Ising chain of seven spins with a mode that reaches three spins

With Pauli matrices X, Y, Z, and no cut-off on the quanta, whose energy is the unit,
H = h + a†a + gV(a + a†), g = 0.5,
h = X₁ + X₂ + X₃ + X₄ + X₅ + X₆ + X₇ + Z₁Z₂ + Z₂Z₃ + Z₃Z₄ + Z₄Z₅ + Z₅Z₆ + Z₆Z₇,
V = Z₁ + Z₂ + Z₆.
Enclose the lowest energy E.

Bounds are rounded outwards (lower ones down, upper ones up). Gaps come from the printed numbers.

h has the lowest level −8.567. With |A|² = A†A, dropping |a + gV|² leaves h − 0.25V² ≥ −9.290, where
V² = 3 + 2(Z₁Z₂ + Z₁Z₆ + Z₂Z₆).
The bound ignores the commutators
C = [h, V] = −2i(Y₁ + Y₂ + Y₆),
D = [V, C] = −4(X₁ + X₂ + X₆),
C†C = 12 + 8(Y₁Y₂ + Y₁Y₆ + Y₂Y₆).

Eigenstates have ⟨[H, Va]⟩ = ⟨(C − V)a − gV²⟩ = 0. Adding cg times this and its adjoint turns the square into |a + g(1 − c)V − gcC|², and leaves h − g²[(1 + c²)V² − c(1 − c)D + c²C†C]. Its lowest level, a lower bound on E for any c, is at least −9.115 at c = 0.1, −9.076 at 0.15, −9.071 at 0.2, −9.099 at 0.25 and −9.162 at 0.3 (near the best of eleven values tried, 70 ms in all). For c = 0.2 the operator is
h − 0.26V² + 0.04D − 0.01C†C = −0.9 + 0.84(X₁ + X₂ + X₆) + X₃ + X₄ + X₅ + X₇ − 0.08(Y₁Y₂ + Y₁Y₆ + Y₂Y₆) + 0.48Z₁Z₂ − 0.52(Z₁Z₆ + Z₂Z₆) + Z₂Z₃ + Z₃Z₄ + Z₄Z₅ + Z₅Z₆ + Z₆Z₇.

The adiabatic bound works with the coordinate q = (a + a†)/2 instead. The zero-point energy of an oscillator of frequency κ gives a†a ≥ (1 − κ²)q² − (1 − κ)/2, and what is left can be minimized at each q. The lowest level of h + qV is concave in q, so it lies above its chords, and its slope is at most 3 in size. At q = 0, ±0.25, …, ±1.75 it is at least −8.567, −8.688, −8.957, −9.308, −9.729, −10.216, −10.76, −11.351. With κ = 0.3 the worst piece is −8.045 − 1.684q + 0.91q² − 0.35, at q ≈ 0.925, so E ≥ −9.175. A finer and wider grid gives −9.169 at κ = 0.25, and a coherent state at q = 0.8125 gives E ≤ −8.746.

Ritz gives −8.782 with 1 quantum, −8.862 with 2, −8.9153 with 4 and −8.923752 with 8. From below, E ≥ x if every 128×128 pivot Fₙ = h + n − x − (n + 1)g²VFₙ₊₁⁻¹V is positive, where a completed square shows Fₙ ≥ n/2 for large n. With that and Ritz at 21 quanta, E is in [−8.9237874, −8.9237873] (0.6 s). Relative to the shift from h's level (≈ 0.357) the gaps are 103% (square), 41% (commutator) and 69% (adiabatic).

uncertified means | h | V² | D | C†C
lowest level at c = 0 | −8.31 | 3.93 | 9.58 | 11.22
at c = 0.2 | −8.26 | 4.05 | 9.09 | 11.78
Ritz state, with ⟨a†a⟩ ≈ 0.50 | −8.16 | 3.77 | 8.51 | 13.83

As g varies, with the lower bounds on the left:
g | square | commutator (c) | adiabatic (κ) | E | coherent state
0.125 | −8.601 | −8.588 (0.2) | −8.603 (0.93) | [−8.581, −8.580] | −8.566
0.25 | −8.710 | −8.657 (0.2) | −8.704 (0.75) | [−8.627, −8.626] | −8.566
0.375 | −8.918 | −8.793 (0.2) | −8.872 (0.55) | [−8.721, −8.720] | −8.577
0.5 | −9.290 | −9.071 (0.2) | −9.169 (0.25) | [−8.924, −8.923] | −8.746
0.75 | −11.065 | −10.865 (0.1) | −11.193 (0.05) | [−10.739, −10.738] | −10.705
1 | −14.586 | −14.490 (0.05) | −14.923 (0.05) | [−14.434, −14.433] | −14.423